Testing a 2-RDM bound against second-order perturbation theory: 10 electrons in 8 orbitals of the molecule C#CS with its C2–S bond stretched to 2.60 Å

The molecule C₂H₂S (SMILES C#CS, with its heavy atoms numbered from the left), with its C2–S bond stretched from 1.69 to 2.60 Å. It lies in the xy plane. Bond lengths in Å: C1–C2 1.20. We keep 10 electrons in 8 localized RHF/cc-pVDZ orbitals, and freeze the other 20. Filled in the mean field: 1 = s(S), 2 = σ(C2–S), 3 = pz(S), 4 = π(C1–C2), 5 = πz(C1–C2). Empty: 6 = σ*(C2–S), 7 = π*(C1–C2), 8 = πz*(C1–C2).

H = Σ h_pq E_pq + ½ Σ (pq|rs)(E_pq E_rs − δ_qr E_ps), where E_pq = a_p†a_q + b_p†b_q, and a and b annihilate up and down electrons. Our bounds are for this finite model, defined by these rounded integrals, with h_pq = h_qp, (pq|rs) = (qp|rs) = (rs|pq) and all others zero. Repulsion integrals under 5 were replaced by their mean field. All energies are in millihartree.
h11 = −3431, h22 = −3367, h33 = −2980, h44 = −2994, h55 = −2992, h66 = −3189, h77 = −2714, h88 = −2718, h12 = −136, h14 = 8, h16 = 170, h17 = 18, h24 = 13, h26 = −138, h27 = −10, h35 = −13, h38 = 1, h46 = 6, h47 = 280, h58 = 281, h67 = 8
(11|11) = 572, (11|22) = 310, (11|33) = 468, (11|44) = 158, (11|55) = 157, (11|66) = 383, (11|77) = 164, (11|88) = 164, (22|22) = 463, (22|33) = 301, (22|44) = 315, (22|55) = 314, (22|66) = 422, (22|77) = 342, (22|88) = 343, (33|33) = 476, (33|44) = 160, (33|55) = 160, (33|66) = 354, (33|77) = 166, (33|88) = 167, (44|44) = 481, (44|55) = 442, (44|66) = 278, (44|77) = 485, (44|88) = 449, (55|55) = 482, (55|66) = 278, (55|77) = 450, (55|88) = 485, (66|66) = 432, (66|77) = 302, (66|88) = 303, (77|77) = 517, (77|88) = 476, (88|88) = 517
(12|12) = 27, (13|13) = 91, (16|16) = 59, (23|23) = 11, (24|24) = 16, (25|25) = 16, (26|26) = 146, (27|27) = 29, (28|28) = 29, (36|36) = 18, (45|45) = 20, (46|46) = 10, (47|47) = 135, (48|48) = 14, (56|56) = 10, (57|57) = 14, (58|58) = 135, (67|67) = 19, (68|68) = 19, (78|78) = 20
(11|12) = −6, (11|16) = 9, (11|17) = −9, (11|24) = −7, (11|26) = −112, (11|27) = 5, (11|38) = 14, (11|46) = 5, (11|47) = −28, (11|58) = −28, (22|12) = 28, (22|16) = −42, (22|26) = 77, (22|47) = −93, (22|58) = −93, (33|12) = 5, (33|16) = −5, (33|17) = −5, (33|26) = −93, (33|38) = 14, (33|47) = −28, (33|58) = −29, (44|12) = 8, (44|16) = −23, (44|26) = 111, (44|38) = −9, (44|46) = −5, (55|12) = 8, (55|16) = −23, (55|26) = 111, (55|38) = −10, (55|46) = −5, (66|12) = 14, (66|16) = −23, (66|26) = 21, (66|47) = −78, (66|58) = −78, (77|12) = 9, (77|16) = −25, (77|26) = 128, (77|38) = −10, (77|46) = −5, (88|12) = 9, (88|16) = −25, (88|26) = 128, (88|38) = −11, (88|46) = −5, (88|58) = −5
(12|16) = −39, (13|18) = 5, (13|23) = 5, (13|28) = −5, (13|36) = −7, (16|26) = −8, (16|47) = 8, (16|58) = 8, (23|36) = −13, (24|27) = −20, (24|46) = 12, (24|67) = −16, (25|28) = −20, (25|56) = 12, (25|68) = −16, (26|38) = −9, (26|47) = −47, (26|58) = −47, (27|46) = −14, (27|67) = 23, (28|56) = −14, (28|68) = 23, (45|78) = 18, (46|67) = −12, (47|58) = 108, (48|57) = 14, (56|68) = −12

To see why a bound on the energy E of the lowest singlet is loose, we weaken the correlation. Let F = Σ ε_p n_p, where ε is the diagonal of the Fock matrix, and replace H by F + λ(H − F). Does the bound get the energy right to second order in λ, and which conditions make it do so? The variational 2-RDM (two-electron reduced density matrix) lower bound, or bootstrap, is a semidefinite program. Its unknowns are the one- and two-body moments (expectation values), and it minimizes ⟨H⟩ under conditions that the true state meets. The moments that it finds, the minimizer, need not be those of any state. They can be taken real, and averaged over spin rotations and the changes of orbitals' signs that leave H unchanged. We start with the sum rules ⟨N⟩ = 10, ⟨E_pq N⟩ = 10⟨E_pq⟩ and ⟨S²⟩ = 0, and with ⟨O†O⟩ ≥ 0 for every O that removes two electrons (the P condition), adds two (Q) or moves one (G). At each step we try further conditions, shortlist them by their results, and from that list keep the cheapest that gains at least two thirds as much as the best, as λ → 0 when we aim at weak coupling and otherwise at λ = 1.

For orbital 1, say, α1 = a1†a1, β1 = b1†b1, α1′ = 1 − α1, n1 = E11, m1 = 2 − n1, S1 is its spin, and z1 and s1 project on zero and single occupation. A configuration lists the number of electrons in each orbital. The upper bound comes from a trial state, here the lowest singlet eigenvector, at −18400.740. Its main configurations, with their weights rounded down, are 22222000 84.5%, 20222200 6.9%, 22211011 1.9%, 22220002 1.5%, 22202020 1.5%, 21221101 0.80%. Numbers are computed in floating point unless they are called proved. Proved bounds are rounded outwards. Unproved energies and gains can be off by 1 in their last digit, as we round them so that they add up. Working uses the printed numbers, an expectation value given without working uses the unrounded moments, and a 0 may be a small number rounded.

The ε_p = h_pp + Σ_i [2(pp|ii) − (pi|pi)], summed over filled i, are −791, −494, −428, −399, −400, −2, 322 and 320. The mean-field determinant has ⟨H⟩ = −18276.
Second-order perturbation theory lowers the energy by λ² times the sum over excitations of a squared matrix element divided by the rise in F. That is 4(108² − 108·14 + 14²)/1441 ≈ 28.72 for 45→78, 146²/984 ≈ 21.66 for 22→66, 135²/1440 ≈ 12.66 for 55→88, 135²/1442 ≈ 12.64 for 44→77, 4(47² − (−47)·(−14) + 14²)/1212 ≈ 5.77 for 25→68, 4(47² − (−47)·(−14) + 14²)/1213 ≈ 5.76 for 24→67, 59²/1578 ≈ 2.21 for 11→66, 29²/1628 ≈ 0.52 for 22→88 and 2.14 for the rest, which add up to 92.08.

At λ = 1, ½ and ¼, the lowest singlet's energy less the determinant's, divided by λ², is −124.740, −102.847 and −96.721. The gaps that P, Q and G leave, divided by λ², are 11.427, 5.738 and 4.246. Their limit as λ → 0 comes from another semidefinite program, for the first- and second-order changes in the moments, and is 3.301. It isn't zero, so P, Q and G get even the second-order energy wrong.

Step 1. We aim at weak coupling, and look at λ = ¼, with the lowest eigenvector there as the trial state. We show a few of the moments, rounded, in units of 10⁻⁵. We mostly pick ones that differ a lot from the trial state's, or that a test below depends on.
moment | meaning | trial state | minimizer
z2 | σ(C2–S) empty | 178 | 208
m2n7 | holes in σ(C2–S) times electrons in π*(C1–C2) | 38 | 154
n6n7 | electrons in σ*(C2–S) times electrons in π*(C1–C2) | 30 | 147
S2·S6 | spin correlation of σ(C2–S) and σ*(C2–S) | −35 | −28
E62² | a pair from σ(C2–S) to σ*(C2–S) | −8339 | −8762
E24E76 | electrons from π(C1–C2) to σ(C2–S) and from σ*(C2–S) to π*(C1–C2) | 236 | 295
E74E85 | electrons from π(C1–C2) to π*(C1–C2) and from πz(C1–C2) to πz*(C1–C2) | −7090 | −7437
Against the trial state, the minimizer changes the terms of H that move no electrons by +0.298. Among the others, it saves most on moving two electrons from π(C1–C2) and πz(C1–C2) to π*(C1–C2) and πz*(C1–C2) (−0.181), then a pair from σ(C2–S) to σ*(C2–S) (−0.154), then a pair from σ(C2–S) to π*(C1–C2) (−0.062).
With K = n6 + n7 + n8 electrons excited, ⟨K(K − 1)⟩/⟨K⟩ would be 1 for double excitations alone. It is 1.01 in the trial state and 1.48 in the minimizer, whose excitations come in larger bunches.

To leading order, a double excitation's probability is the square of its amplitude, the moment that moves two electrons from given filled to given empty spin orbitals. So the sum of those squares, divided by half the number of excited electrons, should be at most 1 to that order. It is 0.998 in the trial state and 1.051 in the minimizer, which gets more amplitude than it pays for in excited electrons.

To find the numbered tests, we scan thousands of simple inequalities at the minimizer, and pick a few that it breaks, favouring short ones with a large estimated gain.

Erdahl's T2 condition is ⟨O†O + OO†⟩ ≥ 0 for any sum O of products of a creator followed by two annihilators. The three-body terms cancel.
(1) This tests the amplitude for moving two electrons from π(C1–C2) and σ*(C2–S) to σ(C2–S) and π*(C1–C2) with the T2 operators u = b2†a2a6, v = b2†a4a7 and w = b4†a2a7, writing (u,v) for ⟨u†v + vu†⟩.
(u,u) = ⟨α2β2′α6 + α2′β2α6′⟩ = ⟨α2′ − α2′β2′ − α2′α6 + β2′α6⟩ = 221 − 208 − 221 + 202 = −6, which is already impossible
(v,v) = ⟨β2′α4α7 + β2α4′α7′⟩ = ⟨α4′ − β2′α4′ + β2′α7 − α4′α7⟩ = 150 − 34 + 41 − 148 = 9
(w,w) = ⟨α2β4′α7 + α2′β4α7′⟩ = ⟨α2′ − α2′β4′ − α2′α7 + β4′α7⟩ = 221 − 34 − 36 + 72 = 223
(u,v) = ⟨a4†a7†a6a2⟩ = 0
(u,w) = ⟨−a7†b2†b4a6⟩ = −46
(v,w) = ⟨−a4†b4†b2a2⟩ = −26
For O = 6u + v + w, (O,O) = 36(−6) + 9 + 223 + 12(0) + 12(−46) + 2(−26) = −588, which is impossible. The trial state gives 154. Mixing in 588/742 ≈ 79% of the trial state would repair it, so alone it can close at most that much of the gap.

(2) X = β2′ + α6 − α2′ takes integer values, so X(X − 1) ≥ 0.
⟨½X(X − 1)⟩ = ⟨α2′ − α2′β2′ − α2′α6 + β2′α6⟩ = 221 − 208 − 221 + 202 = −6, which is impossible. The trial state gives 6.3.

T1 is like T2, but for products of three annihilators. T2′ extends T2 by letting each of its two squares add its own single annihilators, on any of the same orbitals, to O. Three sets in braces give the orbitals for each of O's three factors. Doublet or quartet limits O to that spin. We can ask that a few orbitals have a positive reduced density matrix, with only the electron numbers and spins that the other orbitals can complete. Its higher moments are new unknowns, shared with any other condition on those orbitals. Three-positivity is ⟨O†O⟩ ≥ 0 for every O with terms of degree one and three, with the three-body moments as new unknowns.
A condition's cost is its number of Lagrange multipliers: one for an equation or inequality, and r(r + 1)/2 for each spin block with r rows, which makes 6304 for P, Q and G.
Several candidates are chosen in advance, with each factor on all the filled or all the empty orbitals. They include two blocks of T2′ that we already expect, together, to get the second order right. To search for good orbitals for another condition, we estimate the gains of many choices at the λ that we look at, solve with up to three of the most promising, and list the best at that λ. Other candidates may just take the orbitals of a numbered test. In all we solve with 16 conditions, and list 13.
condition | cost | gap/λ² at 1 | at ½ | at ¼ | as λ → 0
(1) alone | 1 | 11.138 | 5.062 | 3.592 | 2.773
density matrix of {2,6} | 15 | 11.375 | 5.622 | 3.998 | 3.008
three-positivity on {1,2,6} | 1094 | 11.246 | 5.543 | 3.945 | 2.981
density matrices of {2,4,6,7} and {2,5,6,8} | 1804 | 4.900 | 1.248 | 0.514 | 0.391
T1 on {2,6,7,8}{5,6,7,8}{4,5,6,7,8} | 1980 | 6.492 | 2.553 | 1.736 | 1.443
T2′ on {1,2,3,4,5}†{6,7,8}{6,7,8} | 2011 | 9.763 | 3.326 | 1.746 | 0.814
T2′ on {2,4,5,6}†{2,6}{2,6,7,8} | 2040 | 9.493 | 3.625 | 2.600 | 2.180
T1 on {1,2,3,4,5}{1,2,3,4,5}{6,7,8} | 3315 | 7.056 | 2.613 | 1.518 | 1.011
T2 on {6,7,8}†{1,2,3,4,5}{1,2,3,4,5} | 3315 | 11.427 | 5.738 | 4.246 | 3.301
T2′ on {6,7,8}†{1,2,3,4,5}{1,2,3,4,5} | 4651 | 7.446 | 2.152 | 0.937 | 0.190
T2 on {6,7,8}†{1,2,3,4,5}{6,7,8} | 5130 | 7.817 | 2.325 | 1.198 | 0.793
T2′ on {1,2,3,4,5}†{6,7,8}{6,7,8} plus T2′ on {6,7,8}†{1,2,3,4,5}{1,2,3,4,5} | 6662 | 7.284 | 1.942 | 0.783 | 0.000
doublet T1 | 14196 | 4.436 | 1.209 | 0.598 | 0.428
The cheapest that gets the second order right, to these digits, is T2′ on {1,2,3,4,5}†{6,7,8}{6,7,8} plus T2′ on {6,7,8}†{1,2,3,4,5}{1,2,3,4,5}. We keep the density matrices of {2,4,6,7} and {2,5,6,8}.

Step 2. We aim at weak coupling, and look at λ = ¼, with the lowest eigenvector there as the trial state.
moment | meaning | trial state | minimizer
z1 | s(S) empty | 9 | 10
m1m5 | holes in s(S) times holes in πz(C1–C2) | 1 | 14
m5n6 | holes in πz(C1–C2) times electrons in σ*(C2–S) | 34 | 53
S1·S8 | spin correlation of s(S) and πz*(C1–C2) | 0 | 3
E84E75 | electrons from π(C1–C2) to πz*(C1–C2) and from πz(C1–C2) to π*(C1–C2) | 2635 | 2538

The ratio of squared amplitudes to excited pairs is now 0.998.

(3) The spin of πz*(C1–C2) can couple to s(S) only while that holds one electron, and S1·S8 is −¾ in a singlet and ¼ in a triplet. So S1·S8 ≤ ¼ s1.
⟨¼ s1 − S1·S8⟩ = ¼(3) − 3 = −2.25, which is impossible. The trial state gives 0.6.

Braces limit O to some orbitals.
We solve with 11 conditions, and list 8.
condition | cost | gap/λ² at 1 | at ½ | at ¼ | as λ → 0
(3) for every choice of orbitals | 56 | 4.900 | 1.247 | 0.513 | 0.390
T2′ on {4,5,7}†{4,7}{4,5,8} | 981 | 4.436 | 1.151 | 0.452 | 0.336
T2′ on {1,2,3,4,5}†{6,7,8}{6,7,8} | 2011 | 4.541 | 1.087 | 0.415 | 0.288
T2 on {4,5,7,8} | 2380 | 4.350 | 1.135 | 0.422 | 0.294
T1 on {2,3,4,5,7,8} | 2695 | 4.223 | 1.121 | 0.435 | 0.267
T2′ on {6,7,8}†{1,2,3,4,5}{1,2,3,4,5} | 4651 | 3.324 | 0.731 | 0.230 | 0.059
T2′ on {1,2,3,4,5}†{6,7,8}{6,7,8} plus T2′ on {6,7,8}†{1,2,3,4,5}{1,2,3,4,5} | 6662 | 3.199 | 0.689 | 0.200 | 0.000
T2 on {1,2,3,4,5}†{1,2,3,4,5}{6,7,8} | 14175 | 4.373 | 1.125 | 0.488 | 0.315
The cheapest that gets the second order right, to these digits, is T2′ on {1,2,3,4,5}†{6,7,8}{6,7,8} plus T2′ on {6,7,8}†{1,2,3,4,5}{1,2,3,4,5}. We keep T2′ on {6,7,8}†{1,2,3,4,5}{1,2,3,4,5}.

Step 3. We aim at full strength, and look at λ = 1. The unit is now 10⁻⁴.
moment | meaning | trial state | minimizer
m3 | holes in pz(S) | 15 | 77
m5n8 | holes in πz(C1–C2) times electrons in πz*(C1–C2) | 1069 | 1142
S3·S8 | spin correlation of pz(S) and πz*(C1–C2) | −3 | −34
E54E87 | electrons from π(C1–C2) to πz(C1–C2) and from π*(C1–C2) to πz*(C1–C2) | −82 | −161
E74E85 | electrons from π(C1–C2) to π*(C1–C2) and from πz(C1–C2) to πz*(C1–C2) | −2708 | −2825
Against the trial state, the minimizer changes the terms of H that move no electrons by +5.49. Among the others, it saves most on moving two electrons from π(C1–C2) and πz(C1–C2) to π*(C1–C2) and πz*(C1–C2) (−2.27), then two electrons from σ(C2–S) and π(C1–C2) to σ*(C2–S) and π*(C1–C2) (−1.27), then two electrons from σ(C2–S) and πz(C1–C2) to σ*(C2–S) and πz*(C1–C2) (−1.26).

(4) This tests the amplitude for moving two electrons from π(C1–C2) and π*(C1–C2) to πz(C1–C2) and πz*(C1–C2) with the T2 operators u = b6†a4a7, v = b6†a5a8 and w = b6†a2a6.
(u,u) = ⟨α4β6′α7 + α4′β6α7′⟩ = ⟨α7 + α4′β6 − α4′α7 − β6α7⟩ = 377 + 52 − 326 − 86 = 17
(v,v) = ⟨α5β6′α8 + α5′β6α8′⟩ = ⟨α8 + α5′β6 − α5′α8 − β6α8⟩ = 382 + 55 − 328 − 91 = 18
(w,w) = ⟨α2α6β6′ + α2′α6′β6⟩ = ⟨α6 − α2′α6 + α2′β6 − α6β6⟩ = 930 − 824 + 806 − 805 = 107
(u,v) = ⟨a5†a8†a7a4⟩ = −22
(u,w) = ⟨a4†a7†a6a2⟩ = 22
(v,w) = ⟨a5†a8†a6a2⟩ = 22
For O = 2u + 2v − w, (O,O) = 4(17) + 4(18) + 107 + 8(−22) − 4(22) − 4(22) = −105, which is impossible. The trial state gives 52.

We solve with 8 conditions, and list 6.
condition | cost | gap/λ² at 1 | at ½ | at ¼ | as λ → 0
T2 on {6}†{2,4,5}{6,7,8} | 216 | 3.247 | 0.731 | 0.230 | 0.059
T1 on {7,8}{2,7,8}{2,4,5,6,8} | 583 | 3.142 | 0.684 | 0.217 | 0.059
density matrix of {4,5,7,8} | 902 | 3.000 | 0.664 | 0.199 | 0.056
T1 on {1,2,3,4,5}{6,7,8}{6,7,8} | 1155 | 3.169 | 0.684 | 0.216 | 0.059
T2′ on {4,5,7,8}†{3,4,5,8}{3,5,7,8} | 6073 | 3.152 | 0.680 | 0.210 | 0.058
T2 on {1,2,3,4,5}†{1,2,3,4,5}{6,7,8} | 14175 | 3.180 | 0.686 | 0.209 | 0.038
The tightest as λ → 0 is T2 on {1,2,3,4,5}†{1,2,3,4,5}{6,7,8}, but at λ = 1 it is the density matrix of {4,5,7,8}. We keep the density matrix of {4,5,7,8}.

In one more step we find no promising test that differs much from the earlier ones. We solve with 7 conditions, but the one that we would keep narrows the gap at λ = 1 by only 4%. We stop without it.

At λ = 1 the gap is now 3.000, and the error in the second-order energy has gone from 3.301 to 0.056. Leaving out each addition in turn would lose 2.894, 0.861 and 0.324 at λ = 1. For comparison, P, Q and G would leave 4.436 with all of T1 at a cost of 15792, or 0.959 with all of T2′ at a cost of 164856.

For the conditions that we kept, the Lagrange multipliers write H as a constant plus terms with nonnegative expectation values (a sum-of-squares certificate, too long to print). Rounding them and the trial state, checking in exact arithmetic and rounding the result outwards proves −18403.741 ≤ E ≤ −18400.739.
Evaluating the certificate in the trial state shows where the remaining gap is, rounded so as to add up: 0.041 in P, 0.192 in Q, 1.435 in G, 0.674 in the density matrices of {2,4,6,7} and {2,5,6,8}, 0.340 in T2′ on {6,7,8}†{1,2,3,4,5}{1,2,3,4,5} and 0.318 in the density matrix of {4,5,7,8}.